# Decoupling the two spins with squares of Cholesky vectors: 10 electrons in 6 orbitals of [F···H···OOH]⁻ with H1 1.16 Å from F and 1.19 Å from O3

The reacting complex [F···H···OOH]⁻, with H1 1.16 Å from F and 1.19 Å from O3, in a straight line. It lies in the xy plane. We keep 10 electrons in 6 localized RHF/cc-pVDZ orbitals, and freeze the other 18. Filled in the mean field: 1 = sp(F), 2 = σ(H1–O3), 3 = p(F), 4 = pz(F), 5 = σ(H1–F). Empty: 6 = σ*(F–H1–O3). The exchange integrals (pq|pq) listed below are rounded up, to keep the repulsion positive.

H = Σ h_pq E_pq + ½ Σ (pq|rs) (E_pq E_rs − δ_qr E_ps), where E_pq = a†_p↑ a_q↑ + a†_p↓ a_q↓. It is defined by these rounded integrals, in millihartree, with h_pq = h_qp and (pq|rs) = (qp|rs) = (rs|pq). Any others are zero.
h11 = −6728, h22 = −3768, h33 = −6190, h44 = −6194, h55 = −6550, h66 = −3912, h12 = −50, h13 = 2, h15 = −478, h16 = −23, h23 = 1, h25 = −33, h26 = 403, h35 = 3, h36 = 1, h56 = −952
(11|11) = 1004, (11|22) = 248, (11|33) = 826, (11|44) = 827, (11|55) = 680, (11|66) = 422, (22|22) = 877, (22|33) = 277, (22|44) = 277, (22|55) = 357, (22|66) = 591, (33|33) = 867, (33|44) = 783, (33|55) = 769, (33|66) = 468, (44|44) = 869, (44|55) = 769, (44|66) = 468, (55|55) = 956, (55|66) = 603, (66|66) = 647
(12|12) = 4, (13|13) = 133, (14|14) = 133, (15|15) = 33, (16|16) = 22, (23|23) = 1, (24|24) = 1, (25|25) = 10, (26|26) = 122, (34|34) = 43, (35|35) = 76, (36|36) = 15, (45|45) = 76, (46|46) = 15, (56|56) = 127
(11|12) = 31, (11|15) = −32, (11|16) = −55, (11|25) = −21, (11|26) = −59, (11|56) = 166, (22|12) = −18, (22|15) = 3, (22|16) = 33, (22|25) = −5, (22|26) = 131, (22|56) = −87, (33|12) = 14, (33|13) = −1, (33|15) = 37, (33|16) = −1, (33|25) = −16, (33|26) = −66, (33|35) = −1, (33|56) = 170, (44|12) = 14, (44|15) = 37, (44|16) = −1, (44|25) = −16, (44|26) = −66, (44|56) = 170, (55|12) = −2, (55|15) = 59, (55|16) = 36, (55|25) = −6, (55|26) = −94, (55|56) = 163, (66|12) = −15, (66|15) = 16, (66|16) = 42, (66|25) = 19, (66|26) = −39, (66|35) = −1, (66|56) = −29
(12|15) = −5, (12|16) = −7, (12|25) = −3, (12|26) = 3, (12|56) = 10, (13|23) = 1, (13|35) = 58, (13|36) = 16, (14|24) = 1, (14|45) = 58, (14|46) = 16, (15|16) = 21, (15|25) = −2, (15|26) = −2, (15|56) = 19, (16|25) = 5, (16|26) = −8, (16|56) = −10, (23|35) = −2, (23|36) = −2, (24|45) = −2, (24|46) = −2, (25|26) = −24, (25|56) = −24, (26|56) = −1, (35|36) = 26, (45|46) = 26

Proved bounds are rounded outwards, and the gaps between them come from the printed numbers. Means, estimates and other approximate numbers below are rounded one at a time, so a list of them can miss its exact total in the last digit, and one that shows as zero may just be small. The bounds and gains that are used to compare choices come from unrounded coefficients, so a proof with rounded ones can differ from them. Choices that are combined are tuned again together, so their gains do not simply add.

The aim is to bound the lowest energy E of 10 electrons from below. Every level has a state with five electrons of each spin. One spin then has 6 states, against 36 for both together. So the plan is to pay for the repulsion between opposite spins with squares, and to solve what is left for each spin exactly.

## A trial state

H is small enough to diagonalize numerically, so we use the ground state and its energy to choose a short trial state, allowing up to seven configurations and 26 determinants in all. For an upper bound, mix these configurations, where |↑222↓2⟩ means a†_1↑ a†_2↑ a†_2↓ a†_3↑ a†_3↓ a†_4↑ a†_4↓ a†_5↓ a†_6↑ a†_6↓ acting on the vacuum, and so on:
φ1 = |222220⟩
φ2 = |222202⟩
φ3 = |202222⟩
φ4 = |↑222↓2⟩ − |↓222↑2⟩
φ5 = |022222⟩
The determinant |222220⟩ has the energy −2·6728 − 2·3768 − 2·6190 − 2·6194 − 2·6550 + 1004 + 877 + 867 + 869 + 956 + 4·248 + 4·826 + 4·827 + 4·680 + 4·277 + 4·277 + 4·357 + 4·783 + 4·769 + 4·769 − 2·4 − 2·133 − 2·133 − 2·33 − 2·1 − 2·1 − 2·10 − 2·43 − 2·76 − 2·76 = −32055. By the Slater–Condon rules, the lower triangle of ⟨φi|H + 32055|φj⟩ is
φ1: 0
φ2: 127, 2505
φ3: 122, 10, 2364
φ4: 20, −854, 6, 5490
φ5: 22, 33, 4, −672, 3519
Take ψ = 100 φ1 − 5 φ2 − 5 φ3 − φ4 − φ5. Then ⟨ψ|H + 32055|ψ⟩ = −135620 and ⟨ψ|ψ⟩ = 10053, so E ≤ −32055 − 135620/10053 ≤ −32068.4.

## The repulsion between the spins

For one spin, let δn1 be the occupation of orbital 1 less its value in φ1, let T12 = a†_1 a_2 + a†_2 a_1, and so on, and let X_pq be δn_p for p = q and T_pq for p < q. Then
H = −16199 + H↑ + H↓ + C, with C = Σ (pq|rs) X_pq↑ X_rs↓.
Here H↑ has all the terms that act only on up electrons, along with the mean field of the down electrons in φ1, and likewise H↓. Eliminate δn6, since the δn add up to zero, and factorize C by Cholesky's method, each time taking the largest remaining diagonal element among the T that excite φ1. With the vectors rounded, and their weights lowered to keep the rest positive,
C = 126 L1↑ L1↓ + 120 L2↑ L2↓ + 20 L3↑ L3↓ + 14 L4↑ L4↓ + 14 L5↑ L5↓ + C′
L1 = T56 + 1.54 δn1 − 0.46 δn2 + 1.57 δn3 + 1.57 δn4 + 1.51 δn5 + 0.08 T12 + 0.15 T15 − 0.08 T16 − 0.19 T25 − 0.01 T26
L2 = T26 − 0.15 δn1 + 1.39 δn2 − 0.21 δn3 − 0.21 δn4 − 0.44 δn5 + 0.03 T12 − 0.01 T15 − 0.07 T16 − 0.2 T25
L3 = T16 − 4.02 δn1 − 0.1 δn2 − 1.4 δn3 − 1.4 δn4 + 0.27 δn5 − 0.29 T12 + 1.09 T15 + 0.07 T25 + 0.01 T26
L4 = T36 + 1.07 T13 − 0.13 T23 + 1.73 T35
L5 = T46 + 1.07 T14 − 0.13 T24 + 1.73 T45
Exact elimination shows that the matrix of C′ is positive too, so C′ is a sum of more such terms.

## The plain squares

The square (L↑ + L↓)² shows that L↑ L↓ ≥ −½ L↑² − ½ L↓². Using this for every term cancels the repulsion within each spin too, and leaves each spin the one-electron operator
F = −8078.5 − 222.5 δn1 − 203.5 δn2 + 286.5 δn3 + 287.5 δn4 − 127 δn5 + 718 δn6 + 25.5 T12 + 0.5 T13 − 335 T15 − 19.5 T16 + T23 − 150.5 T25 + 66.5 T26 + 1.5 T35 + T36 + 120.5 T56
Its lowest eigenvalue, rounded down and checked in exact arithmetic, gives Onsager's bound, E ≥ −16199 − 2·8102.2 = −32403.4, which is about 335.0 below the upper bound. In φ1, each T_ia from a filled to an empty orbital has ⟨T_ia²⟩ = 1, so these squares have the mean Σ (ia|ia) = 22 + 122 + 15 + 15 + 127 = 301.

## Squares that nearly vanish

Let A be the anti-Hermitian partner of L, with a†_i a_a − a†_a a_i in place of each such T_ia, and no other terms. Then L + A annihilates φ1. For any w > 0 and any y,
w |L↑ + y A↑ + L↓/4w|² = ½ L↑ L↓ + w |L↑ + y A↑|² + L↓²/16w,
where |B|² = B†B, and the same square with the spins exchanged pays for the other half. The plain square has w = ¼ and y = 0. With y near 1, a larger w lowers φ1 less, but lowers the state that L excites more. Suppose that L has the weight K, and that the state excited by its first T lies Δ above φ1 in F. If nothing else mattered, the best values would be w = √(Δ² + K²)/4K and y = Δ/√(Δ² + K²), and would raise the bound by K + Δ − √(Δ² + K²).

That estimate takes each vector alone, and ignores all other states and terms. The last column is what each really adds to those above it, with every w and y tuned (computed, not proved).

| vector | K | Δ | estimated w | estimated gain | computed gain |
| --- | --- | --- | --- | --- | --- |
| L1 | 126 | 845 | 1.7 | 116.7 | 131.3 |
| L2 | 120 | 921.5 | 1.9 | 112.2 | 95.8 |
| L3 | 20 | 940.5 | 11.8 | 19.8 | 34.1 |
| L4 | 14 | 431.5 | 7.7 | 13.8 | 15.6 |
| L5 | 14 | 430.5 | 7.7 | 13.8 | 14.1 |

Treat L1, L2, L3, L4 and L5, and keep the plain squares for the rest. Each spin is then left with the matrix F − Σ K (w |L + y A|² + L²/16w − ½ L²). Rounding can spoil the best w and y, so for a proof we tune them three times, with different safety margins, and keep the best rounded set.
Tuning gives (w, y) = (0.62, 1.04) for L1, (w, y) = (0.95, 0.97) for L2, (w, y) = (0.58, 1.21) for L3, (w, y) = (1.39, 1.09) for L4 and (w, y) = (1.41, 1.09) for L5. With one spin's occupations written in a row, the diagonal elements of its matrix are then about
111110: −7956, 111101: −7672, 111011: −7862, 110111: −7859, 101111: −7677, 011111: −7354
Its lowest eigenvector has a weight of about 0.99 on the mean field, and its lowest eigenvalue is at least −7956.9. So E ≥ −16199 − 2·7956.9 = −32112.8.

The lower bound is at most 44.4 below the upper bound. Evaluating each nonnegative part in ψ shows where that slack lies.

| part | slack |
| --- | --- |
| the squares for L1 | 16.6 |
| the squares for L2 | 8.3 |
| the squares for L3 | 5.3 |
| the squares for L4 | 1.8 |
| the squares for L5 | 1.8 |
| the plain squares for the rest of C | 6.3 |
| each spin's matrix, above its lowest eigenvalue | 4.2 |
| rounding of the total and of the rows above | 0.1 |

We also tried measuring each X in the squares from a new centre, found by a numerical search. A proof with the new centres raises the bound by only about 4.8, so keep the simpler one.

## Result

So −32112.8 ≤ E ≤ −32068.4 is proved for this Hamiltonian. The window is 44.4 millihartree wide, against the 13.4 by which the upper bound lies below the mean-field determinant. Diagonalizing in floating point gives E ≈ −32069.1, which isn't part of the proof.

# The same method for one O–H σ bond and four lone pairs of [F···H···OOH]⁻ with H1 1.33 Å from F and 1.08 Å from O3

The reacting complex [F···H···OOH]⁻, with H1 1.33 Å from F and 1.08 Å from O3, in a straight line. It lies in the xy plane. We keep 10 electrons in 6 localized RHF/cc-pVDZ orbitals, and freeze the other 18. Filled in the mean field: 1 = s(F), 2 = σ(H1–O3), 3 = p′(F), 4 = pz(F), 5 = p(F). Empty: 6 = σ*(H1–O3). The exchange integrals (pq|pq) listed below are rounded up, to keep the repulsion positive.

H = Σ h_pq E_pq + ½ Σ (pq|rs) (E_pq E_rs − δ_qr E_ps), where E_pq = a†_p↑ a_q↑ + a†_p↓ a_q↓. It is defined by these rounded integrals, in millihartree, with h_pq = h_qp and (pq|rs) = (qp|rs) = (rs|pq). Any others are zero.
h11 = −7046, h22 = −3816, h33 = −6114, h44 = −6118, h55 = −6062, h66 = −3589, h12 = −76, h13 = 3, h15 = −40, h16 = 493, h25 = −11, h26 = −351, h35 = 2, h56 = 736
(11|11) = 881, (11|22) = 281, (11|33) = 839, (11|44) = 840, (11|55) = 813, (11|66) = 440, (22|22) = 891, (22|33) = 270, (22|44) = 270, (22|55) = 305, (22|66) = 643, (33|33) = 863, (33|44) = 778, (33|55) = 753, (33|66) = 414, (44|44) = 864, (44|55) = 754, (44|66) = 414, (55|55) = 813, (55|66) = 461, (66|66) = 648
(12|12) = 3, (13|13) = 169, (14|14) = 169, (15|15) = 164, (16|16) = 36, (23|23) = 1, (24|24) = 1, (25|25) = 9, (26|26) = 141, (34|34) = 43, (35|35) = 41, (36|36) = 11, (45|45) = 41, (46|46) = 11, (56|56) = 81
(11|12) = 7, (11|15) = −4, (11|16) = −90, (11|25) = −17, (11|26) = 63, (11|56) = −146, (22|12) = −21, (22|15) = 50, (22|16) = 23, (22|26) = −123, (22|56) = 89, (33|12) = 6, (33|13) = −1, (33|15) = −14, (33|16) = −84, (33|25) = −15, (33|26) = 58, (33|56) = −132, (44|12) = 6, (44|15) = −14, (44|16) = −84, (44|25) = −16, (44|26) = 58, (44|56) = −133, (55|12) = 9, (55|15) = −14, (55|16) = −65, (55|25) = −13, (55|26) = 70, (55|56) = −131, (66|12) = −4, (66|15) = 78, (66|16) = −6, (66|25) = 20, (66|26) = 25, (66|56) = 55
(12|15) = −8, (12|16) = 3, (12|25) = 2, (12|26) = 13, (13|23) = 1, (13|35) = −7, (13|36) = −23, (14|24) = 1, (14|45) = −7, (14|46) = −23, (15|16) = −42, (15|25) = 13, (15|26) = 15, (15|56) = 18, (16|25) = 4, (16|26) = −6, (16|56) = 35, (23|35) = −2, (23|36) = 1, (24|45) = −2, (24|46) = 1, (25|26) = 25, (25|56) = 17, (26|56) = 3, (35|36) = −11, (45|46) = −11

The aim is to bound the lowest energy E of 10 electrons from below. Every level has a state with five electrons of each spin. One spin then has 6 states, against 36 for both together.

## A trial state

H is small enough to diagonalize numerically, so we use the ground state and its energy to choose a short trial state, allowing up to seven configurations and 26 determinants in all. For an upper bound, mix these configurations, where |↑222↓2⟩ means a†_1↑ a†_2↑ a†_2↓ a†_3↑ a†_3↓ a†_4↑ a†_4↓ a†_5↓ a†_6↑ a†_6↓ acting on the vacuum, and so on:
φ1 = |222220⟩
φ2 = |202222⟩
φ3 = |222202⟩
φ4 = |↑222↓2⟩ − |↓222↑2⟩
The determinant |222220⟩ has the energy −2·7046 − 2·3816 − 2·6114 − 2·6118 − 2·6062 + 881 + 891 + 863 + 864 + 813 + 4·281 + 4·839 + 4·840 + 4·813 + 4·270 + 4·270 + 4·305 + 4·778 + 4·753 + 4·754 − 2·3 − 2·169 − 2·169 − 2·164 − 2·1 − 2·1 − 2·9 − 2·43 − 2·41 − 2·41 = −31670. By the Slater–Condon rules, the lower triangle of ⟨φi|H + 31670|φj⟩ is
φ1: 0
φ2: 141, 2373
φ3: 81, 9, 2037
φ4: −70, −4, 266, 6136
Take ψ = 100 φ1 − 6 φ2 − 4 φ3 + φ4. Then ⟨ψ|H + 31670|ψ⟩ = −125492 and ⟨ψ|ψ⟩ = 10054, so E ≤ −31670 − 125492/10054 ≤ −31682.4.

## The repulsion between the spins

For one spin, let δn1 be the occupation of orbital 1 less its value in φ1, let T12 = a†_1 a_2 + a†_2 a_1, and so on, and let X_pq be δn_p for p = q and T_pq for p < q. Then
H = −16118 + H↑ + H↓ + C, with C = Σ (pq|rs) X_pq↑ X_rs↓.
Eliminate δn6, since the δn add up to zero, and factorize C by Cholesky's method, each time taking the largest remaining diagonal element among the T that excite φ1. With the vectors rounded, and their weights lowered to keep the rest positive,
C = 139 L1↑ L1↓ + 79 L2↑ L2↓ + 21 L3↑ L3↓ + 10 L4↑ L4↓ + 10 L5↑ L5↓ + C′
L1 = T26 + 0.27 δn1 − 1.05 δn2 + 0.23 δn3 + 0.23 δn4 + 0.32 δn5 + 0.09 T12 + 0.11 T15 − 0.04 T16 + 0.18 T25 + 0.02 T56
L2 = T56 − 2.49 δn1 + 0.46 δn2 − 2.32 δn3 − 2.33 δn4 − 2.31 δn5 + 0.22 T15 + 0.43 T16 + 0.2 T25
L3 = T16 + 0.1 δn1 + 0.36 δn2 + 0.1 δn3 + 0.11 δn4 + δn5 + 0.17 T12 − 2.31 T15 − 0.08 T25 − 0.02 T26 + 0.05 T56
L4 = T36 − 2.09 T13 + 0.09 T23 − T35
L5 = T46 − 2.09 T14 + 0.09 T24 − T45
Exact elimination shows that the matrix of C′ is positive too, so C′ is a sum of more such terms.

## The plain squares

The square (L↑ + L↓)² shows that L↑ L↓ ≥ −½ L↑² − ½ L↓². Using this for every term cancels the repulsion within each spin too, and leaves each spin the one-electron operator
F = −7916 − 449 δn1 − 305 δn2 + 328 δn3 + 329.5 δn4 + 239.5 δn5 + 691 δn6 − 59.5 T12 + 1.5 T13 − 34.5 T15 − 51.5 T16 − 122 T25 − 61 T26 + 2 T35 − 112.5 T56
Its lowest eigenvalue, rounded down and checked in exact arithmetic, gives Onsager's bound, E ≥ −16118 − 2·7945 = −32008, which is about 325.6 below the upper bound. In φ1, each T_ia from a filled to an empty orbital has ⟨T_ia²⟩ = 1, so these squares have the mean Σ (ia|ia) = 36 + 141 + 11 + 11 + 81 = 280.

## Squares that nearly vanish

The last column is what each really adds to those above it, with every w and y tuned (computed, not proved).

| vector | K | Δ | estimated w | estimated gain | computed gain |
| --- | --- | --- | --- | --- | --- |
| L1 | 139 | 996 | 1.8 | 129.3 | 100.8 |
| L2 | 79 | 451.5 | 1.5 | 72.1 | 123.6 |
| L3 | 21 | 1140 | 13.6 | 20.8 | 34.4 |
| L4 | 10 | 363 | 9.1 | 9.9 | 11.4 |
| L5 | 10 | 361.5 | 9.0 | 9.9 | 10.4 |

Treat L1, L2, L3, L4 and L5, and keep the plain squares for the rest.
Tuning gives (w, y) = (1.05, 0.96) for L1, (w, y) = (0.51, 1.12) for L2, (w, y) = (0.67, 1.25) for L3, (w, y) = (1.16, 1.13) for L4 and (w, y) = (1.16, 1.13) for L5. With one spin's occupations written in a row, the diagonal elements of its matrix are then about
111110: −7804, 111101: −7735, 111011: −7702, 110111: −7700, 101111: −7520, 011111: −7033
Its lowest eigenvector has a weight of about 0.78 on the mean field, and its lowest eigenvalue is at least −7804.9. So E ≥ −16118 − 2·7804.9 = −31727.8.

The lower bound is at most 45.4 below the upper bound.

| part | slack |
| --- | --- |
| the squares for L1 | 6.4 |
| the squares for L2 | 19.1 |
| the squares for L3 | 5.9 |
| the squares for L4 | 1.6 |
| the squares for L5 | 1.6 |
| the plain squares for the rest of C | 6.7 |
| each spin's matrix, above its lowest eigenvalue | 4.1 |

We also tried measuring each X in the squares from a new centre, found by a numerical search. A proof with the new centres raises the bound by only about 6.6, so keep the simpler one.

## Result

So −31727.8 ≤ E ≤ −31682.4 is proved for this Hamiltonian. The window is 45.4 millihartree wide, against the 12.4 by which the upper bound lies below the mean-field determinant. Diagonalizing in floating point gives E ≈ −31683.2, which isn't part of the proof.

# The same method for one O–H σ bond and four lone pairs of [F···H···OOH]⁻ with H1 2.22 Å from F and 0.97 Å from O3

The reacting complex [F···H···OOH]⁻, with H1 2.22 Å from F and 0.97 Å from O3, in a straight line. It lies in the xy plane. We keep 10 electrons in 6 localized RHF/cc-pVDZ orbitals, and freeze the other 18. Filled in the mean field: 1 = s(F), 2 = σ(H1–O3), 3 = p(F), 4 = pz(F), 5 = p′(F). Empty: 6 = σ*(H1–O3). The exchange integrals (pq|pq) listed below are rounded up, to keep the repulsion positive.

H = Σ h_pq E_pq + ½ Σ (pq|rs) (E_pq E_rs − δ_qr E_ps), where E_pq = a†_p↑ a_q↑ + a†_p↓ a_q↓. It is defined by these rounded integrals, in millihartree, with h_pq = h_qp and (pq|rs) = (qp|rs) = (rs|pq). Any others are zero.
h11 = −6804, h22 = −3336, h33 = −5875, h44 = −5875, h55 = −5764, h66 = −2455, h12 = −33, h13 = 1, h15 = −13, h16 = 161, h25 = 5, h26 = −123, h35 = 2, h36 = 5, h56 = 500
(11|11) = 885, (11|22) = 199, (11|33) = 840, (11|44) = 840, (11|55) = 815, (11|66) = 250, (22|22) = 896, (22|33) = 196, (22|44) = 196, (22|55) = 211, (22|66) = 698, (33|33) = 860, (33|44) = 775, (33|55) = 753, (33|66) = 243, (44|44) = 860, (44|55) = 753, (44|66) = 243, (55|55) = 811, (55|66) = 265, (66|66) = 657
(12|12) = 1, (13|13) = 170, (14|14) = 170, (15|15) = 163, (16|16) = 7, (23|23) = 1, (24|24) = 1, (25|25) = 2, (26|26) = 164, (34|34) = 43, (35|35) = 41, (36|36) = 2, (45|45) = 41, (46|46) = 2, (56|56) = 23
(11|12) = 6, (11|15) = −7, (11|16) = −28, (11|25) = −3, (11|26) = 29, (11|36) = −1, (11|56) = −95, (22|12) = −10, (22|15) = 25, (22|16) = 5, (22|25) = −13, (22|26) = −111, (22|56) = 48, (33|12) = 6, (33|15) = −7, (33|16) = −26, (33|25) = −2, (33|26) = 28, (33|36) = −1, (33|56) = −85, (44|12) = 6, (44|15) = −7, (44|16) = −26, (44|25) = −2, (44|26) = 28, (44|36) = −1, (44|56) = −85, (55|12) = 6, (55|15) = −6, (55|16) = −23, (55|25) = −2, (55|26) = 32, (55|36) = −1, (55|56) = −90, (66|12) = −5, (66|15) = 34, (66|16) = 2, (66|25) = −1, (66|26) = −4, (66|56) = 42
(12|15) = −2, (12|26) = 3, (12|56) = −1, (13|23) = 1, (13|35) = −2, (13|36) = −7, (14|24) = 1, (14|45) = −2, (14|46) = −7, (15|16) = −26, (15|25) = 3, (15|26) = 7, (15|56) = 4, (16|26) = −2, (16|56) = 5, (25|26) = 14, (25|56) = 1, (35|36) = −7, (45|46) = −7

The aim is to bound the lowest energy E of 10 electrons from below. Every level has a state with five electrons of each spin. One spin then has 6 states, against 36 for both together.

## A trial state

H is small enough to diagonalize numerically, so we use the ground state and its energy to choose a short trial state, allowing up to seven configurations and 26 determinants in all. For an upper bound, mix these configurations, where |222220⟩ means a†_1↑ a†_1↓ a†_2↑ a†_2↓ a†_3↑ a†_3↓ a†_4↑ a†_4↓ a†_5↑ a†_5↓ acting on the vacuum, and so on:
φ1 = |222220⟩
φ2 = |202222⟩
The determinant |222220⟩ has the energy −2·6804 − 2·3336 − 2·5875 − 2·5875 − 2·5764 + 885 + 896 + 860 + 860 + 811 + 4·199 + 4·840 + 4·840 + 4·815 + 4·196 + 4·196 + 4·211 + 4·775 + 4·753 + 4·753 − 2·1 − 2·170 − 2·170 − 2·163 − 2·1 − 2·1 − 2·2 − 2·43 − 2·41 − 2·41 = −29950. By the Slater–Condon rules, the lower triangle of ⟨φi|H + 29950|φj⟩ is
φ1: 0
φ2: 164, 2261
Take ψ = 50 φ1 − 4 φ2. Then ⟨ψ|H + 29950|ψ⟩ = −29424 and ⟨ψ|ψ⟩ = 2516, so E ≤ −29950 − 29424/2516 ≤ −29961.6.

## The repulsion between the spins

For one spin, let δn1 be the occupation of orbital 1 less its value in φ1, let T12 = a†_1 a_2 + a†_2 a_1, and so on, and let X_pq be δn_p for p = q and T_pq for p < q. Then
H = −15468 + H↑ + H↓ + C, with C = Σ (pq|rs) X_pq↑ X_rs↓.
Eliminate δn6, since the δn add up to zero, and factorize C by Cholesky's method, each time taking the largest remaining diagonal element among the T that excite φ1. Stop when that element is 2 millihartree or less. With the vectors rounded, and their weights lowered to keep the rest positive,
C = 161 L1↑ L1↓ + 22 L2↑ L2↓ + 5 L3↑ L3↓ + C′
L1 = T26 + 0.2 δn1 − 0.65 δn2 + 0.2 δn3 + 0.2 δn4 + 0.22 δn5 + 0.02 T12 + 0.04 T15 − 0.01 T16 + 0.09 T25
L2 = T56 − 5.96 δn1 + 0.26 δn2 − 5.52 δn3 − 5.52 δn4 − 5.74 δn5 − 0.04 T12 + 0.17 T15 + 0.22 T16 + 0.04 T25
L3 = T16 − 0.14 δn1 + 0.12 δn2 − 0.16 δn3 − 0.16 δn4 + 0.53 δn5 + 0.04 T12 − 4.52 T15 − 0.01 T25 − 0.07 T26 + 0.03 T56
Exact elimination shows that the matrix of C′ is positive too, so C′ is a sum of more such terms.

## The plain squares

The square (L↑ + L↓)² shows that L↑ L↓ ≥ −½ L↑² − ½ L↓². Using this for every term cancels the repulsion within each spin too, and leaves each spin the one-electron operator
F = −7340 − 344 δn1 − 472.5 δn2 + 414.5 δn3 + 414.5 δn4 + 381.5 δn5 + 515.5 δn6 − 4.5 T12 + T13 − 11 T15 − 18.5 T16 − 30.5 T25 − 54 T26 + 2 T35 − 2.5 T36 − 77 T56
Its lowest eigenvalue, rounded down and checked in exact arithmetic, gives Onsager's bound, E ≥ −15468 − 2·7376.7 = −30221.4, which is about 259.8 below the upper bound. In φ1, each T_ia from a filled to an empty orbital has ⟨T_ia²⟩ = 1, so these squares have the mean Σ (ia|ia) = 7 + 164 + 2 + 2 + 23 = 198.

## Squares that nearly vanish

The last column is what each really adds to those above it, with every w and y tuned (computed, not proved).

| vector | K | Δ | estimated w | estimated gain | computed gain |
| --- | --- | --- | --- | --- | --- |
| L1 | 161 | 988 | 1.6 | 148.0 | 96.9 |
| L2 | 22 | 134 | 1.5 | 20.2 | 102.0 |
| L3 | 5 | 859.5 | 43.0 | 5.0 | 18.1 |

Treat L1, L2 and L3, and keep the plain squares for the rest.
Tuning gives (w, y) = (1.15, 0.97) for L1, (w, y) = (0.29, 1.75) for L2 and (w, y) = (0.36, 2.31) for L3. With one spin's occupations written in a row, the diagonal elements of its matrix are then about
111110: −7267, 111101: −7262, 111011: −7247, 110111: −7247, 101111: −7048, 011111: −6513
Its lowest eigenvector has a weight of about 0.60 on the mean field, and its lowest eigenvalue is at least −7268.4. So E ≥ −15468 − 2·7268.4 = −30004.8.

The lower bound is at most 43.2 below the upper bound.

| part | slack |
| --- | --- |
| the squares for L1 | 2.9 |
| the squares for L2 | 17.4 |
| the squares for L3 | 7.9 |
| the plain squares for the rest of C | 9.5 |
| each spin's matrix, above its lowest eigenvalue | 5.4 |
| rounding of the total and of the rows above | 0.1 |

## Recentring

Each spin can now move away from the mean field without paying for the repulsion between the two spins' displacements. To make it pay, measure each X from a new centre x. Then
C = Σ (pq|rs) [(X↑ − x)_pq (X↓ − x)_rs + x_pq (X↑ + X↓ − x)_rs].
Treat the first term as before, with the same A, and give each spin its own linear term and half of the constant. The best centres are the means of the X in the lowest state, or mixture of states, that results.

In the present eigenvector, the largest means are about −0.37 for δn5, 0.40 for δn6 and 0.95 for T56. A numerical search leads to the centres −0.01 for δn2, −0.03 for δn5, 0.04 for δn6, 0.01 for T16, 0.03 for T25, 0.01 for T26, −0.01 for T35, 0.08 for T36 and 0.11 for T56.
Tuning gives (w, y) = (1.36, 0.98) for L1, (w, y) = (0.43, 1.23) for L2 and (w, y) = (0.53, 1.22) for L3. With one spin's occupations written in a row, the diagonal elements of its matrix are then about
111110: −7260, 111101: −7238, 111011: −7213, 110111: −7213, 101111: −7202, 011111: −6485
Its lowest eigenvector has a weight of about 0.96 on the mean field, and its lowest eigenvalue is at least −7260. So E ≥ −15468 − 2·7260 = −29988.

The lower bound is at most 26.4 below the upper bound.

| part | slack |
| --- | --- |
| the squares for L1 | 2.0 |
| the squares for L2 | 11.6 |
| the squares for L3 | 1.4 |
| the plain squares for the rest of C | 10.0 |
| each spin's matrix, above its lowest eigenvalue | 1.3 |
| rounding of the total and of the rows above | 0.1 |

## Result

So −29988.0 ≤ E ≤ −29961.6 is proved for this Hamiltonian. The window is 26.4 millihartree wide, against the 11.6 by which the upper bound lies below the mean-field determinant. Diagonalizing in floating point gives E ≈ −29962.2, which isn't part of the proof.